Raising a lower bound for paired electrons, a few operators at a time: 6 electrons in 5 orbitals of oxamide with its C2–C4 bond stretched to 2.60 Å

Oxamide (C₂H₄N₂O₂, SMILES NC(=O)C(N)=O, with its heavy atoms numbered from the left), with its C2–C4 bond stretched from 1.54 to 2.60 Å. Bond lengths in Å: N1–C2 1.34; C2–O3 1.22. We keep 6 electrons in 5 localized RHF/6-31G* orbitals, and freeze the other 40. Filled in the mean field: 1 = σ(C2–C4), 2 = π(C2–O3), 3 = p(N1). Empty: 4 = σ*(C2–C4), 5 = π*(N1–C2–O3).

We keep only the states in which every orbital is empty or holds a pair (seniority zero), so that each orbital is a pseudospin. Let b_p remove the pair from orbital p, and n_p = b_p†b_p. Operators on different orbitals commute, b_p b_p = 0 and b_p b_p† = 1 − n_p. Then H = Σ ε_p n_p + Σ_(p<q) [V_pq n_p n_q + K_pq (b_p†b_q + b_q†b_p)], where ε is the energy of a pair, V the repulsion of two pairs and K the exchange integral. It is defined by these rounded values, in millihartree, and any others are zero.
ε1 = −3548, ε2 = −3826, ε3 = −3647, ε4 = −3037, ε5 = −3382
V12 = 1086, V13 = 1015, V14 = 1466, V15 = 1348, V23 = 1044, V24 = 1227, V25 = 1677, V34 = 1018, V35 = 1403, V45 = 1391
K12 = 5, K13 = 3, K14 = 146, K15 = 23, K23 = 9, K24 = 7, K25 = 119, K34 = 3, K35 = 69, K45 = 21

E₀ is the lowest energy of this H for 3 pairs. Leaving out states can only raise the energy, so a lower bound for this H is not one for the whole active space. ⟨H⟩ is linear in the moments, the expectation values of normal-ordered products. As H is real, we can take the state to be real, so that a product and its adjoint have the same moment. Minimizing ⟨H⟩ over all values of the moments that meet a chosen set of necessary conditions is a semidefinite program, and gives a lower bound (the moment or sum-of-squares hierarchy, or bootstrap).

The conditions that we impose are:
- Products of occupations have the moments of some probability distribution over determinants with 3 pairs. Any other moment has the box bounds ±0.5.
- The square O†O has ⟨O†O⟩ ≥ 0 for every real combination O of the operators in a chosen basis, so that their moment matrix ⟨A†B⟩ is positive semidefinite. The basis can hold products of b, b† and n on up to two orbitals. The matrix has a block for each change in the number of pairs: b (with nb), b† (with nb†), b†b (with 1, n and nn), bb and b†b†. A moment enters the program when it first appears in H or in a condition, so a larger basis can bring new unknowns. So we test a candidate on the known part of its matrix, leaving out the operators whose products with it are new moments.

This H is small enough to diagonalize, so we do that first. To make a trial state, we take the main kets of the exact lowest state, and optimize and round their amplitudes. This trial state, which we don't normalize, gives an upper bound. Its kets list the orbitals that hold a pair.
ψ = 50|1 2 3⟩ − 11|2 3 4⟩ − 5|1 3 5⟩ − 3|1 2 5⟩ + |3 4 5⟩
Its energy is U ≈ −7923.450, and its correlation energy, counted from its first ket, is 47. The orbitals hold 1.91, 1.98, 1.99, 0.09 and 0.03 electrons. By the gap we mean U minus the lower bound, and by a gain or loss a rise or fall of the lower bound. We also use E₀ to judge our progress and decide when to stop.

We start with these operators in the basis:
Block b†: b1†, b2†, b3†, b4†, b5†
The bound is then −7941.36.

At each step we look for single operators or small groups that would rule out the current minimizer, and shortlist them, mainly by cheap estimates that use ψ. We try each candidate by solving again, and keep the one that raises the bound most per operator. Those that we show or work through are picked afterwards: the winner, and a sample that favours large gains and violations. Choices are made before rounding, and ties or very near ties are broken arbitrarily. Gains, losses and computed bounds follow from the rounded gaps, so a very small gain or loss shows as zero. Moments, matrix entries, weights and other diagnostics are each rounded from unrounded values, so they can disagree in the last digits, or show as zero when small. Numbers are computed in floating point unless they are called proved. Proved bounds are rounded outwards, and the windows between them come from the printed numbers, as do percentages. By the minimizer we mean the optimal moments, taken near their analytic centre if they aren't unique.

The dual solution is a certificate: it writes ⟨H⟩ as the bound plus nonnegative terms, such as weighted squares. A term's slack is its value in ψ, so the slacks add up to the gap and show where the bound, or ψ, falls short. In a tight certificate, an operator's square can therefore have a large weight only if the operator nearly annihilates ψ. A certificate's split into squares isn't unique, so squares that we quote in different places can come from different splits.

Step 1. The gap is 17.91. We try 19 candidates, and show 7.
Terms with most slack, taking at most one from each block: 31(0.5 + ⟨b4†b5⟩) has 15.3.
(a) The minimizer has ⟨b4†b5⟩ = −0.5 (0.00 in ψ; coefficient 42 in ⟨H⟩, counting every term with this moment), ⟨n5⟩ = 0.01 and ⟨n4n5⟩ = 0.01. For O = n5b4† + 0.4 b5†,
⟨O†O⟩ = [⟨n5⟩ − ⟨n4n5⟩] + 0.16[1 − ⟨n5⟩] + 0.8⟨b4†b5⟩ = 0.00 + 0.16 − 0.40 = −0.24, against 0.17 in ψ.
Adding n5b4† would bring in the new moments ⟨n5b1†b4⟩, ⟨n5b2†b4⟩ and ⟨n5b3†b4⟩, and constrain ⟨b4†b5⟩, whose box-bound term has slack 15.3. It gains 12.88.
(b) The minimizer has ⟨n4⟩ = 0.04. For O = n4 + b4†b5,
⟨O†O⟩ = ⟨n4⟩ + [⟨n5⟩ − ⟨n4n5⟩] + 2⟨b4†b5⟩ = 0.04 + 0.00 − 1.00 = −0.96, against 0.06 in ψ.
Adding n4 and b4†b5 would constrain ⟨b4†b5⟩, whose box-bound term has slack 15.3. They gain 15.11.
(c) For O = n4b5† + n5b4†,
⟨O†O⟩ = [⟨n4⟩ − ⟨n4n5⟩] + [⟨n5⟩ − ⟨n4n5⟩] + 2⟨b4†b5⟩ = 0.03 + 0.00 − 1.00 = −0.97, against 0.06 in ψ.
Adding n4b5† and n5b4† would bring in 6 new moments, and constrain ⟨b4†b5⟩, whose box-bound term has slack 15.3. They gain 15.15, and separately they gain 9.58 and 12.88.
Gains from other candidates: the constant and b5†b4 → 9.41; the constant, b5†b4 and n5 → 14.59; b5†b4 and n5 → 14.59; b4 and b5 → 14.45.
We keep n5b4†. The new certificate has n5b4† in the square of n5b4† + 0.13 b5†, with weight 113, and its cross terms with n5b4† supply 30 of the coefficient 42 of ⟨b4†b5⟩ in ⟨H⟩.

If a square averages to −v at the minimizer, forcing it up to zero should raise the bound by about kv²/2, where k is its stiffness. A new operator often gains more than that, since it allows other squares too. One extra solve gives the stiffness of every square: 1/k = gᵀ(∇²Φ)⁻¹g, where g is the gradient of that average with respect to the independent moments, and Φ = −μ Σ log det is the interior-point solver's barrier, summed over the blocks and scalar inequalities, at the central path's point with μ = gap/200. These estimates can be a poor guide, so we leave them out at steps where box bounds account for much of the gap, and out of a step's table, or its set of worked examples, if that has an estimate far above the gap.

Step 2. The gap is 5.03. We try 22 candidates, and show 11.
(a) The minimizer has ⟨n5b2†b4⟩ = 0.016 (0.000 in ψ; coefficient 0 in ⟨H⟩), ⟨n4⟩ = 0.043, ⟨n2n4⟩ = 0.043 and ⟨n2n5⟩ = 0.003. For O = n5b2 − 0.9 b4 + 0.7 n2b4,
⟨O†O⟩ = ⟨n2n5⟩ + 0.81⟨n4⟩ + 0.49⟨n2n4⟩ − 1.8⟨n5b2†b4⟩ − 1.26⟨n2n4⟩ = 0.003 + 0.035 + 0.021 − 0.029 − 0.054 = −0.024, against 0.0055 in ψ.
Adding b4, n2b4 and n5b2 would give the enlarged matrix the lowest eigenvalue −0.010, whose eigenvector's square has stiffness 32000, which suggests a gain of 1.6. They gain 0.79.
(b) The minimizer has ⟨b4†b5⟩ = −0.13 (0.00 in ψ; coefficient 42 in ⟨H⟩) and ⟨n5⟩ = 0.02. For O = b5 + 0.9 b4,
⟨O†O⟩ = ⟨n5⟩ + 0.81⟨n4⟩ + 1.8⟨b4†b5⟩ = 0.020 + 0.035 − 0.234 = −0.179, against 0.050 in ψ.
Adding b4 and b5 would give eigenvalue −0.10 and stiffness 1000, so we expect 5.0. They gain 1.61.
(c) The minimizer has ⟨n4n5⟩ = 0. For O = n5b4† + 0.9 n4b5†,
⟨O†O⟩ = [⟨n5⟩ − ⟨n4n5⟩] + 0.81[⟨n4⟩ − ⟨n4n5⟩] + 1.8⟨b4†b5⟩ = 0.020 + 0.035 − 0.234 = −0.179, against 0.050 in ψ.
Adding n4b5† would bring in the new moments ⟨n4b1†b5⟩, ⟨n4b2†b5⟩ and ⟨n4b3†b5⟩, and give eigenvalue −0.11 and stiffness 920, so we expect 5.6, except that a gain can't exceed the gap. It gains 2.27.
Gains from other candidates: b2†b4, b5†b2 and n5 → 0.78; n4 and b4†b5 → 2.23; b5†b1, b5†b4 and n5 → 3.34; b1, b4 and b5 → 2.33; b4, n5b2 and n5b4 → 0.79; n5b2 and n5b4 → 0.79; n4b3† → 0.25; b2b5 and b4b5 → 0.79.
We keep n4b5†.

Step 3. The gap is 2.759. We try 22 candidates, and show 10.
(a) The minimizer has ⟨n2n4⟩ = 0.032 (0.046 in ψ), ⟨n2⟩ = 0.986, ⟨n4⟩ = 0.046, ⟨n5⟩ = 0.02, ⟨n4n5⟩ = 0.01, ⟨b2†b5⟩ = −0.118 and ⟨n4b2†b5⟩ = −0.004. For O = b2†b4† + 0.1 b4†b5†,
⟨O†O⟩ = [1 − ⟨n2⟩ − ⟨n4⟩ + ⟨n2n4⟩] + 0.01[1 − ⟨n4⟩ − ⟨n5⟩ + ⟨n4n5⟩] + 0.2[⟨b2†b5⟩ − ⟨n4b2†b5⟩] = 0.0000 + 0.0094 − 0.0228 = −0.0134, against 0 in ψ.
Adding b2†b4† and b4†b5† would give eigenvalue −0.013 and stiffness 22000, so we expect 1.9. They gain 0.728.
(b) The minimizer has ⟨b1†b5⟩ = −0.031 (0.000 in ψ; coefficient 46 in ⟨H⟩). For A = b1†b4† and B = b4†b5†,
⟨A†A⟩ = 1 − ⟨n1⟩ − ⟨n4⟩ + ⟨n1n4⟩ = 0
⟨A†B⟩ = ⟨b1†b5⟩ − ⟨n4b1†b5⟩ = −0.031, ⟨B†B⟩ = 1 − ⟨n4⟩ − ⟨n5⟩ + ⟨n4n5⟩ = 0.95
So O = A + 0.03B has ⟨O†O⟩ = −0.0010, against 0.00085 in ψ.
Adding b1†b4† and b4†b5† would give eigenvalue −0.0010 and stiffness 330000, so we expect 0.17. They gain 0.256.
(c) The minimizer has ⟨n2n4⟩ = 0.0323 (0.046 in ψ) and ⟨n4⟩ = 0.0464. For O = b2† − 0.6 n4b2† + 0.1 b5†,
⟨O†O⟩ = [1 − ⟨n2⟩] + 0.36[⟨n4⟩ − ⟨n2n4⟩] + 0.01[1 − ⟨n5⟩] − 1.2[⟨n4⟩ − ⟨n2n4⟩] + 0.2⟨b2†b5⟩ − 0.12⟨n4b2†b5⟩ = 0.0140 + 0.0051 + 0.0098 − 0.0169 − 0.0236 + 0.0005 = −0.0111, against 0.0002 in ψ.
Adding n4b2† would bring in the new moments ⟨n4b1†b2⟩ and ⟨n4b2†b3⟩, and give eigenvalue −0.0083 and stiffness 58000, so we expect 2.0. It gains 0.728.
Gains from other candidates: b4†b2 and b4†b5 → 0.564; b4†b3 and b4†b5 → 0.030; b5†b1 and b5†b4 → 0.363; b5†b1, b5†b4 and n5 → 1.069; b2, b5 and n4b5 → 0.538; n3b2† → 0.032; b1†b5† and b4†b5† → 0.363.
We keep n4b2†.

Step 4. The gap is 2.031. We try 22 candidates, and show 6.
The minimizer has ⟨b4†b5⟩ = −0.025 (0.000 in ψ; coefficient 42 in ⟨H⟩), ⟨n1⟩ = 0.95, ⟨n4⟩ = 0.046, ⟨n5⟩ = 0.015, ⟨b1†b4⟩ = −0.21 and ⟨b1†b5⟩ = −0.03. For O = b4 + 0.8 b5 + 0.2 b1,
⟨O†O⟩ = ⟨n4⟩ + 0.64⟨n5⟩ + 0.04⟨n1⟩ + 1.6⟨b4†b5⟩ + 0.4⟨b1†b4⟩ + 0.32⟨b1†b5⟩ = 0.046 + 0.010 + 0.038 − 0.040 − 0.084 − 0.010 = −0.040, against 0.0089 in ψ.
Adding b1, b4 and b5 would give eigenvalue −0.023 and stiffness 17000, so we expect 4.5, except that a gain can't exceed the gap. They gain 0.794.
Other candidates:
add | lowest eigenvector of the enlarged matrix | eigenvalue −v | eigenvector's square in ψ | k | kv²/2 | gain
b4†b1, n4, b4†b5 | 0.7 n4 + 0.6 b4†b5 + 0.2 b4†b1 | −0.024 | 0.0055 | 17000 | 4.9 | 0.794
b5†b1, b5†b4, n5 | 0.8 b5†b4 + 0.6 n5 + 0.2 b5†b1 | −0.023 | 0.0053 | 17000 | 4.5 | 0.803
b5†b2, b5†b4, n5 | 0.9 n5 + 0.4 b5†b4 + 0.1 b5†b2 | −0.010 | 0.011 | 47000 | 2.4 | 0.457
n2b4† | 0.7 n4b2† − 0.4 n5b4† + 0.4 b4† − 0.4 n2b4† + … | −0.0012 | 0.0010 | 490000 | 0.35 | 0.284
b2b5, b4b5 | 0.8 b4b5 − 0.6 b2b5 | −0.0017 | 0.0015 | 140000 | 0.20 | 0.143
We keep n2b4†. To see why n2b4† and b4† go together, note that n2b4†|1 2 3⟩ = b4†|1 2 3⟩. So this ket of ψ is annihilated by n2b4† − b4†. Its square averages to 0.0094 in ψ, against 0.94 for n2b4† alone. The new certificate has n2b4† in the square of n4b2† + 0.45 b4† − 0.45 n5b4† − 0.45 n2b4†, with weight 215.

Step 5. The gap is 1.747. We try 22 candidates, and show 11.
Terms with most slack: the square of b1† + 0.39 b2† − 0.25 n4b2† + 0.14 b4† + … with weight 531 has 1.03.
(a) The minimizer has ⟨b4†b5⟩ = −0.020 (0.000 in ψ; coefficient 42 in ⟨H⟩), ⟨n1⟩ = 0.96, ⟨n4⟩ = 0.045, ⟨n5⟩ = 0.015, ⟨n1n4⟩ = 0.00, ⟨n4n5⟩ = 0.001, ⟨b1†b4⟩ = −0.204, ⟨b1†b5⟩ = −0.028 and ⟨n4b1†b5⟩ = 0.003. For O = n4 + 0.8 b4†b5 + 0.2 b4†b1,
⟨O†O⟩ = ⟨n4⟩ + 0.64[⟨n5⟩ − ⟨n4n5⟩] + 0.04[⟨n1⟩ − ⟨n1n4⟩] + 1.6⟨b4†b5⟩ + 0.4⟨b1†b4⟩ + 0.32[⟨b1†b5⟩ − ⟨n4b1†b5⟩] = 0.045 + 0.009 + 0.038 − 0.032 − 0.082 − 0.010 = −0.032, against 0.0087 in ψ.
Adding b4†b1, n4 and b4†b5 would give eigenvalue −0.019 and stiffness 4500, so we expect 0.81. They gain 0.510.
(b) The minimizer has ⟨b1†b5⟩ = −0.028 (0.000 in ψ; coefficient 46 in ⟨H⟩). For A = b1†, B = n4b1† and C = b5†,
⟨A†A⟩ = 1 − ⟨n1⟩ = 0.0447
⟨A†B⟩ = ⟨n4⟩ − ⟨n1n4⟩ = 0.04465, ⟨B†B⟩ = ⟨n4⟩ − ⟨n1n4⟩ = 0.0447
⟨A†C⟩ = ⟨b1†b5⟩ = −0.028, ⟨B†C⟩ = ⟨n4b1†b5⟩ = 0.003, ⟨C†C⟩ = 1 − ⟨n5⟩ = 0.99
So O = A − B + 0.03C has ⟨O†O⟩ = −0.00087, against 0.00089 in ψ.
Adding n4b1† would bring in the new moment ⟨n4b1†b3⟩, and give eigenvalue −0.00062 and stiffness 880000, so we expect 0.17. It gains 0.265.
(c) The minimizer has ⟨b1†b2⟩ = 0.005 (0.000 in ψ; coefficient 10 in ⟨H⟩). For A = b1†b4† and B = b2†b4†,
⟨A†A⟩ = 1 − ⟨n1⟩ − ⟨n4⟩ + ⟨n1n4⟩ = 0
⟨A†B⟩ = ⟨b1†b2⟩ − ⟨n4b1†b2⟩ = 0.0034, ⟨B†B⟩ = 1 − ⟨n2⟩ − ⟨n4⟩ + ⟨n2n4⟩ = 0.012
So O = A − 0.3B has ⟨O†O⟩ = −0.0010, against 0.00085 in ψ.
Adding b1†b4† and b2†b4† would give eigenvalue −0.00093 and stiffness 450000, so we expect 0.19. They gain 0.265.
Gains from other candidates: the constant, b2†b4 and b2†b5 → 0.159; b5†b1, b5†b4 and n5 → 0.519; b1, b4 and b5 → 0.510; n2b1† → 0.008; n5b1† → 0.078; n3b2† → 0.012; n2b5† → 0.145; b2†b4†, b2†b5† and b4†b5† → 0.178.
We keep n4b1†. The new certificate has n4b1† in the square of n4b1† − 0.62 b1† + 0.08 b4† + 0.03 n4b5† + …, with weight 1791, and its cross terms with n4b1† supply all of the coefficient 292 of ⟨b1†b4⟩ in ⟨H⟩.

Step 6. The gap is 1.482. We try 22 candidates, and show 10.
(a) The minimizer has ⟨b4†b5⟩ = −0.0201 (0.000 in ψ; coefficient 42 in ⟨H⟩), ⟨n2⟩ = 0.99, ⟨n4⟩ = 0.044, ⟨n5⟩ = 0.0151, ⟨b2†b4⟩ = −0.005 and ⟨b2†b5⟩ = −0.109. For O = b5 + 0.4 b4 + 0.1 b2,
⟨O†O⟩ = ⟨n5⟩ + 0.16⟨n4⟩ + 0.01⟨n2⟩ + 0.8⟨b4†b5⟩ + 0.2⟨b2†b5⟩ + 0.08⟨b2†b4⟩ = 0.0151 + 0.0070 + 0.0099 − 0.0161 − 0.0218 − 0.0004 = −0.0063, against 0.011 in ψ.
Adding b2, b4 and b5 would give eigenvalue −0.0053 and stiffness 11000, so we expect 0.15. They gain 0.161.
(b) The minimizer has ⟨n1⟩ = 0.96, ⟨n1n5⟩ = 0.01, ⟨n4n5⟩ = 0.001, ⟨b1†b4⟩ = −0.204, ⟨b1†b5⟩ = −0.016 and ⟨n5b1†b4⟩ = −0.002. For O = b5†b4 + 0.8 n5 + 0.2 b5†b1,
⟨O†O⟩ = [⟨n4⟩ − ⟨n4n5⟩] + 0.64⟨n5⟩ + 0.04[⟨n1⟩ − ⟨n1n5⟩] + 1.6⟨b4†b5⟩ + 0.4[⟨b1†b4⟩ − ⟨n5b1†b4⟩] + 0.32⟨b1†b5⟩ = 0.043 + 0.010 + 0.038 − 0.032 − 0.081 − 0.005 = −0.027, against 0.0088 in ψ.
Adding b5†b1, b5†b4 and n5 would give eigenvalue −0.016 and stiffness 5300, so we expect 0.68. They gain 0.475.
(c) The minimizer has ⟨b4†b5⟩ = −0.020 (0.000 in ψ; coefficient 42 in ⟨H⟩). For A = b2†b5† and B = b2†b4†,
⟨A†A⟩ = 1 − ⟨n2⟩ − ⟨n5⟩ + ⟨n2n5⟩ = 0
⟨A†B⟩ = ⟨b4†b5⟩ − ⟨n2b4†b5⟩ = −0.0097, ⟨B†B⟩ = 1 − ⟨n2⟩ − ⟨n4⟩ + ⟨n2n4⟩ = 0.012
So O = A + 0.6B has ⟨O†O⟩ = −0.0073, against 0.0034 in ψ.
Adding b2†b4† and b2†b5† would give eigenvalue −0.0055 and stiffness 4700, so we expect 0.071. They gain 0.142.
Gains from other candidates: the constant, b2†b4 and b2†b5 → 0.156; b1†b5 and n1n4 → 0.066; b4†b1, n4 and b4†b5 → 0.470; b1, b4 and b5 → 0.465; n2b1† → 0.010; n2b5† → 0.142; b2†b4†, b2†b5† and b4†b5† → 0.175.
We keep b5†b1, b5†b4 and n5. Note that b5†b4|2 3 4⟩ = b5†b1|1 2 3⟩. These kets have amplitudes −11 and 50 in ψ, so they cancel in b5†b4 + 0.22 b5†b1. Its square averages to 0 in ψ, against 0.046 for b5†b4 alone. The new certificate has b5†b1 in the square of b5†b4 + 0.48 n5 + 0.22 b5†b1, with weight 32, and its cross terms with b5†b1 supply 7.0 of the coefficient 46 of ⟨b1†b5⟩ in ⟨H⟩.

With 8 operators added, the bound is −7924.457 and the gap is 1.007. We stop here, because little is left to gain in this way.

Gains from completing one block: b†b → 0.269; b → 0.269; b† → 0.216; bb → 0.009; b†b† → 0.120.
Putting every allowed operator into the basis would leave a gap of 0.738.

To see which of the first 5 choices still matter, we take each out of the final basis in turn:
operators | gain when added | loss if removed now
n5b4† | 12.88 | 0.764
n4b5† | 2.27 | 0.674
n4b2† | 0.728 | 0.405
n2b4† | 0.284 | 0.000
n4b1† | 0.265 | 0.221

A cheaper search takes the candidate with the highest score per operator at each step, without trying the others. Let −v be the lowest eigenvalue that the candidate's block would have at the minimizer, and s the average in ψ of that eigenvector's square. From the same start, each score picks up to 8 operators, and stops sooner if it finds no candidate that fits. These are its picks, and the gap after each:
By the violation v: n4b5† and n5b4† → 2.759; n4b2† → 2.031; b4†b1, n4 and b4†b5 → 1.237; b4†b2 → 1.121; b1†b5 → 1.014.
By the relative violation v/(v + s): n3b2† → 17.70; n3b1† → 17.70; n5b4† → 5.03; n4b5† → 2.727; n4b2† → 1.996; n2b4† → 1.735; n1b5† → 1.639; n2b5† → 1.574.
By their product v²/(v + s): n4b5† and n5b4† → 2.759; n4b2† → 2.031; b4†b1, n4 and b4†b5 → 1.237; b4†b2 → 1.121; b1†b5 → 1.014.
The search above left 1.007 after 8 operators.

For a proof in whole numbers, we take the conditions that we chose, and leave out operators or split blocks wherever that loses little. We then search for whole numbers near their sum-of-squares certificate for 10⟨H⟩, by lattice reduction and simulated annealing. Each Gram matrix Z below is given by its lower triangle. It is positive semidefinite, since in Gaussian elimination every pivot is positive, and so Σ Z_AB ⟨A†B⟩ ≥ 0.

b5†b4: 372
n5: 160 77
b5†b1: 86 37 20
Pivots: 372, 8.2, 0.12

n4b2†: 19890
n4b1†: 85 17765
b3†: 0 0 12280
b1†: −58 −11293 30 11282
b2†: −10779 −27 90 50 10714
n4b5†: 2369 373 0 −191 −1177 296
b4†: 62 1373 30 1 8 46 293
b5†: −1192 −182 690 193 1190 −133 4 173
n5b4†: 0 86 0 0 0 0 17 0 11
Pivots: 19890, 17765, 12280, 4103, 4872, 3.6, 0.37, 0.10, 2.8

Subtract the averages of all these from 10⟨H⟩. For example, these coefficients of 10⟨H⟩ split as follows:
⟨b1†b2⟩: 100 = 100 (b†)
⟨b1†b4⟩: 2920 = 172 (b†b) + 2748 (b†)
⟨b2†b3⟩: 180 = 180 (b†)
⟨b2†b5⟩: 2380 = 2380 (b†)
⟨b3†b5⟩: 1380 = 1380 (b†)
The part of the remainder that has only occupations is −34742 − 24218⟨n1⟩ − 27546⟨n2⟩ − 24190⟨n3⟩ − 23990⟨n4⟩ − 33769⟨n5⟩ + 10860⟨n1n2⟩ + 10150⟨n1n3⟩ + 9839⟨n1n4⟩ + 13500⟨n1n5⟩ + 10440⟨n2n3⟩ + 10602⟨n2n4⟩ + 16770⟨n2n5⟩ + 10180⟨n3n4⟩ + 14030⟨n3n5⟩ + 14357⟨n4n5⟩.
Its lowest values on determinants are −79246 on n1n2n3, −79246 on n2n3n4, −79239 on n1n3n5, −79195 on n1n2n4, −79145 on n1n2n5 and −79023 on n1n4n5.
Every other moment cancels.
So E₀ ≥ −79246/10. The computed bound was −7924.457, so this shorter proof gives up 0.143.

With the trial state, we have proved −7924.600 ≤ E₀ ≤ −7923.449, a window of 1.151, or 2.4% of ψ's correlation energy. Our earlier diagonalization gave E₀ ≈ −7924.188, so the lower bound is off by 0.412 and the upper by 0.739.